Effective mass along ∇x from the ground state's density, in a square lattice with plane group p4gm

In the infinite continuum, H = −∇² + (∇²√ρ)/√ρ has ground state √ρ, where

ρ = 1 + 0.5 C₁ + 0.5 C₂
C₁ = sin 2x sin y − sin x sin 2y
C₂ = cos 2x cos 2y

For small k along ∇x the lowest band is φ|k|². Bound φ = m/m*, which is also a mean-field condensate's superfluid fraction at this density.

Bounds are rounded outwards (lower ones down, upper ones up). Percentages come from the printed numbers.

For periodic u, the state √ρ exp(iκ(x + u)) has energy κ²J, where J = ⟨ρ|∇(x + u)|²⟩ is a mean over the cell. The best u is exact to order κ², so φ = min J. Subdividing the cell proves 0.23 ≤ ρ ≤ 1.91, so φ ≥ 0.23. By Cauchy–Schwarz, any conserved current also gives a lower bound. A uniform one gives φ ≥ 1/⟨1/ρ⟩ ≥ 0.75, and straight streamlines (Leggett) the mean of each line's harmonic mean, φ ≥ 0.75. At fixed x, ρ averages to 1, so no u(x) improves on φ ≤ 1.

Any u has a residual r = ∇·ρ∇(x + u), and correcting it would lower J by exactly ⟨r (−∇·ρ∇)⁻¹ r⟩. Replacing ρ there by its extremes puts the minimum between J − R/0.23 and J − R/1.91, where R = ⟨r (−∇²)⁻¹ r⟩. These 18 waves are needed, with −∇²f = tf:

wave | t | mean square
f₁ = cos 2x sin y | 5 | 1/4
f₂ = cos x sin 2y | 5 | 1/4
f₃ = sin 2x cos 2y | 8 | 1/4
f₄ = sin y | 1 | 1/2
f₅ = sin x cos y | 2 | 1/4
f₆ = sin 2x | 4 | 1/2
f₇ = sin 3y | 9 | 1/2
f₈ = sin 3x cos y | 10 | 1/4
f₉ = sin x cos 3y | 10 | 1/4
f₁₀ = sin 4x | 16 | 1/2
f₁₁ = cos 4x sin y | 17 | 1/4
f₁₂ = cos x sin 4y | 17 | 1/4
f₁₃ = sin 3x cos 3y | 18 | 1/4
f₁₄ = sin 4x cos 2y | 20 | 1/4
f₁₅ = sin 2x cos 4y | 20 | 1/4
f₁₆ = cos 4x sin 3y | 25 | 1/4
f₁₇ = cos 3x sin 4y | 25 | 1/4
f₁₈ = sin 4x cos 4y | 32 | 1/4

∇x·∇C₁ = 2 f₁ − f₂ and ∇x·∇C₂ = −2 f₃. So u = 0 has r = f₁ − 0.5 f₂ − f₃ and R = 1²×(1/4)/5 + 0.5²×(1/4)/5 + 1²×(1/4)/8 ≈ 0.09375, giving 0.59 ≤ φ ≤ 0.96, which gains nothing from below. Next vary u in f₁, f₂ and f₃.

−∇·(C₁∇f₁) = (1/4) f₅ − (5/4) f₈ − (5/4) f₉ + 2 f₁₀ + (9/4) f₁₃ − (5/2) f₁₄
−∇·(C₂∇f₁) = (1/4) f₄ + (3/4) f₇ − (7/4) f₁₁ + (11/4) f₁₆
−∇·(C₁∇f₂) = (1/4) f₅ − (1/2) f₆ + (5/4) f₈ − (5/4) f₉ − (9/4) f₁₃ + (5/2) f₁₅
−∇·(C₂∇f₂) = (7/4) f₁₂ + (11/4) f₁₇
−∇·(C₁∇f₃) = −(1/2) f₄ + (3/2) f₇ + (5/2) f₁₁ − (5/2) f₁₂ − (7/2) f₁₆ + (7/2) f₁₇
−∇·(C₂∇f₃) = 2 f₁₀ + 4 f₁₈

With coefficients c₁, c₂ and c₃, J = 1 − 0.5 c₁ + 0.25 c₂ + 0.5 c₃ + 1.25 c₁² + 1.25 c₂² + 2 c₃². Near its minimum, u = 0.2 f₁ − 0.1 f₂ − 0.12 f₃ has J ≈ 0.9063 and
r = −0.04 f₃ − 0.055 f₄ − 0.0125 f₅ − 0.025 f₆ + 0.015 f₇ + 0.1875 f₈ + 0.0625 f₉ − 0.08 f₁₀ + 0.325 f₁₁ − 0.0625 f₁₂ − 0.3375 f₁₃ + 0.25 f₁₄ + 0.125 f₁₅ − 0.485 f₁₆ + 0.3475 f₁₇ + 0.24 f₁₈.
Then R ≈ 0.0110 (its largest parts being 21% from f₁₆, 14% from f₁₃ and 14% from f₁₁), so 0.858 ≤ φ ≤ 0.901. The best u has the symmetry of ∇x·∇ρ, and all such waves up to a cutoff give:

symmetrized waves in u | J ≤ | φ ≥ | φ ≤ | width/(1 − φ) | time
6 with t ≤ 8 | 0.905 | 0.860 | 0.900 | 36% | 1 ms
14 with t ≤ 17 | 0.902 | 0.867 | 0.898 | 28% | 0.9 ms
32 with t ≤ 40 | 0.8920 | 0.8870 | 0.8914 | 4.0% | 1 ms
71 with t ≤ 89 | 0.89048 | 0.88981 | 0.89040 | 0.54% | 2 ms
158 with t ≤ 200 | 0.890257 | 0.890235 | 0.890255 | 0.018% | 2 ms
351 with t ≤ 445 | 0.89024929 | 0.89024914 | 0.89024927 | 0.00012% | 6 ms

So 1.12328089 ≤ m*/m ≤ 1.12328107. Second order in ρ − 1 gives 1 − 0.09375, which is provably too high, by about 15% of 1 − φ.

Changing the modulation gives:

ρ | second order | certified φ
1 + 0.25 C₁ + 0.25 C₂ | 0.977 | [0.975, 0.976]
1 + 0.5 C₂ | 0.969 | [0.967, 0.968]
1 + 0.5 C₁ | 0.938 | [0.931, 0.932]